Three bosons on a ring with two barriers

Three bosons (ħ = m = 1) move in the continuum on a ring of circumference 8, with −4 ≤ x ≤ 4, in the potential v(x) = 0.2χ[−2.25, −1.75] + 2χ[1.5, 2.5], where χ is 1 on its interval and 0 elsewhere. They have the Gaussian repulsion w(r) = exp(−4r²) along the chord r = (8/π)|sin(πΔx/8)|. E is the lowest level without flux. What does a flux Φ of half a quantum do?

Bounds, including those on one-particle levels, are rounded outwards (lower ones down, upper ones up). Tabulated gaps come from the printed numbers.

The lowest one-particle levels are:
Φ | orbital | free wavenumber | energy to first order in v | certified at least
0 | 1 | 0 | 0 + 0.262 | 0.093
0 | 2, 3 | ±(1/4)π | 0.308 + 0.263 ± 0.237 | 0.327, 0.652
0 | 4, 5 | ±(1/2)π | 1.234 + 0.263 ± 0.170 | 1.306, 1.714
½ | 1, 2 | ±(1/8)π | 0.077 + 0.263 ± 0.231 | 0.106, 0.283
Dropping w gives E ≥ 3 × 0.093 = 0.279.

A preliminary trial state gives E ≤ 0.61. Bazley's inequality w ≥ P[P(w + c)⁻¹P]⁻¹P − c holds for any projection P and shift c > 0. If P keeps the orbital products with energy under the cutoff 0.61 + 3c, all others stay at or above 0.61, and a finite matrix gives the bound. Projected singly, the pairs in the orbitals (1,1,1), even or odd under exchange, would trade means for harmonic means:
pair | number | ⟨w⟩ | 1/⟨1/(w + 0.05)⟩ − 0.05
(1,1) even | 3 | 0.151 | 0.019
First order is about 0.279 + 3 × 0.151 ≈ 0.732. The cutoff 0.76 keeps three states and gives 0.354. The best trial state's main configurations in the first eight orbitals have these uncertified weights.
orbitals | energy | in that matrix's lowest state | in the best trial state
(1,1,1) | 3 × 0.093 = 0.279 | 0.9944 | 0.8737
(1,2,2) | 0.093 + 2 × 0.327 = 0.747 | 0.0056 | 0.0683
(1,1,3) | 2 × 0.093 + 0.652 = 0.838 | left out | 0.0412
(1,3,3) | 0.093 + 2 × 0.652 = 1.397 | left out | 0.0078
(1,4,4) | 0.093 + 2 × 1.306 = 2.705 | left out | 0.0023
(2,3,4) | 0.327 + 0.652 + 1.306 = 2.285 | left out | 0.0012
(2,2,5) | 2 × 0.327 + 1.714 = 2.368 | left out | 0.0010
all others | – | under 0.0005 | 0.0045

Rayleigh–Ritz gives upper bounds, and gaps are relative to w's effect, 0.322.
c | cutoff | states | lower | upper | gap | time
0.05 | 0.76 | 3 | 0.35 | 0.68 | 102% | 20 ms
0.3 | 1.51 | 9 | 0.48 | 0.63 | 47% | 20 ms
0.7 | 2.71 | 22 | 0.551 | 0.613 | 19% | 20 ms
1.5 | 5.11 | 54 | 0.583 | 0.607 | 7.5% | 20 ms
3 | 9.61 | 142 | 0.5966 | 0.6028 | 1.9% | 30 ms
7 | 21.61 | 466 | 0.60087 | 0.60132 | 0.14% | 0.096 s
15 | 45.61 | 1374 | 0.601173 | 0.601203 | 0.0093% | 0.97 s
So 0.601173 ≤ E ≤ 0.601203. Even without w, the enclosures of the orbital energies would leave a gap of 1.5×10⁻⁵. The trial state has ⟨Σw⟩ ≈ 0.232 and largest natural occupations 2.817, 0.141, 0.031, 0.007.

The same method encloses the other state.
state | bound without w | main orbitals and weight | lower | upper | minus E
lowest level at Φ = ½ | 0.318 | (1,1,1), 84% | 0.662019 | 0.662037 | [0.060816, 0.060864]
The flux raises the ground state by between 0.060816 and 0.060864.

Other repulsions give:
w | ground state at Φ = 0 | at Φ = ½ | shift
0.1 exp(−4r²) | [0.32412, 0.32416] | [0.36486, 0.36489] | [0.04070, 0.04077]
0.25 exp(−4r²) | [0.38288, 0.38296] | [0.42825, 0.42832] | [0.04529, 0.04544]
0.5 exp(−4r²) | [0.46728, 0.46747] | [0.51906, 0.51922] | [0.05159, 0.05194]
1.5 exp(−4r²) | [0.70358, 0.70423] | [0.77032, 0.77091] | [0.06609, 0.06733]